Sum-rule bounds on the polarizability of AlS⁺

AlS⁺ has a bond of 2.01 Å, with z pointing from Al to S. Ĥ is the Coulomb Hamiltonian of 8 electrons (20 more are frozen) in 8 orbitals: 7σ² 8σ² 3π⁴ of Hartree–Fock (RHF) in aug-cc-pVDZ, and the 4 virtual combinations spanning their coupled response to an electric field along z. Its rounded integrals define a finite-basis problem, not the continuum one. Energies are in Eh, with totals counted from E(RHF) = −639.106 Eh. The Fock levels are 7σ −1.127 (85% on S), 8σ −0.683 (53% on Al), 3π −0.594 (87% on S), v₁ −0.328 (69% on Al), v₂ 0.088 and v₃ 0.172. Percentages are uncertified weights of orbitals on atoms and, below, of vectors in excitations i → a of the RHF determinant (only the largest are listed).

ψ is the lowest of 492 ¹A₁ states (in C₂v). An excited state n, at ω above it, has strength s = |⟨n|Z|ψ⟩|², where Z sums the electrons' coordinates. Bound α_zz = 2Σs/ω in atomic units, from the sums m_k = Σsωᵏ, which are expectation values in ψ, and a sharp floor under ω. Bounds are rounded outwards. Widths are taken from the printed bounds; other table entries, intermediate steps and diagnostics use unrounded values.

Z takes ψ into 491 excited ¹A₁ states, as 60% 8σ → v₁ and 26% 3π → v₂. The lowest (81% 8σ → v₁) has ω ≥ Δ = 0.205. Both ψ and Δ come from an untimed diagonalization, and are then verified. The sums are m₀ = 9.39752, m₁ = 3.17063, m₂ = 1.40012 and m₃ = 0.791553. Putting every ω at Δ gives Unsöld's α_zz ≤ 2m₀/Δ = 18.795/0.205 ≈ 91.7. The mean is a₁ = m₁/m₀ = 0.33739, so by convexity α_zz ≥ 18.795/0.33739 ≈ 55.7. With the variance b₁² = m₂/m₀ − a₁² ≈ 0.03516, the worst case is a 2×2 matrix with elements a₁, b₁ and a* that has one level at Δ. That needs a* = 0.205 + 0.03516/(0.33739 − 0.205) ≈ 0.47, so α_zz ≤ 18.795/(0.33739 − 0.03516/0.4705) ≈ 71.6. From m₃ the true element is a₂ ≈ 0.6287, and 18.795/(0.33739 − 0.03516/0.6287) ≈ 66.7 is a lower bound again. In general the sums through m_2k fix k Lanczos steps, and α_zz = 2m₀/(a₁ − b₁²/(a₂ − b₂²/…)). As the derivatives of 1/ω alternate in sign, this is too low when cut off after a_k (Gauss), and too high when closed by the a* that puts a pole at Δ (Radau):
k | a_k | b_k | a* | α_zz ≥ | ≤ | width/middle
1 | 0.3374 | 0.1875 | 0.4705 | 55.7 | 71.6 | 25%
2 | 0.6287 | 0.3878 | 1.156 | 66.7 | 70.5 | 5.5%
3 | 1.469 | 0.4997 | 1.003 | 69.45 | 70.18 | 1.0%
4 | 1.433 | 0.6933 | 1.325 | 69.92 | 70.12 | 0.29%
5 | 1.925 | 0.7944 | 1.257 | 70.042 | 70.102 | 0.086%
6 | 2.011 | 0.9457 | 1.392 | 70.073 | 70.095 | 0.031%

The 6 steps take 2 ms. At k = 2, Gauss puts the rounded strengths 7.581 at 0.246 and 1.816 at 0.720, and Radau 5.942 at 0.205, 3.384 at 0.548 and 0.071 at 1.369. The uncertified spectrum's main lines are 5.71 at 0.205 (81% 8σ → v₁), 1.24 at 0.473 (75% 3π → v₂) and 0.804 at 0.517 (36% 7σ → v₁). Radau's pole at Δ gives 82% of its bound, and the real level 79% of α_zz. The upper side has 9.3% of the unrounded slack. The oscillator strengths sum to 2m₁ = 6.34, against 8 active electrons.

For comparison, coupled Hartree–Fock with all electrons and all of aug-cc-pVDZ gives α_zz = 72.2 (uncertified). At a frequency ν < 0.205, 2/ω becomes 1/(ω − ν) + 1/(ω + ν). At k = 6, the ν² coefficient of α_zz lies in [1386.1, 1391.6], and α_zz(ν) in:
ν | k = 1 | k = 2 | k = 6
0.061 | [57.5, 77.7] | [70.8, 76.3] | [75.710, 75.758]
0.12 | [63.7, 103.9] | [86.2, 101.3] | [99.91, 100.20]
0.18 | [77.8, 278.6] | [138, 268] | [252.9, 260.9]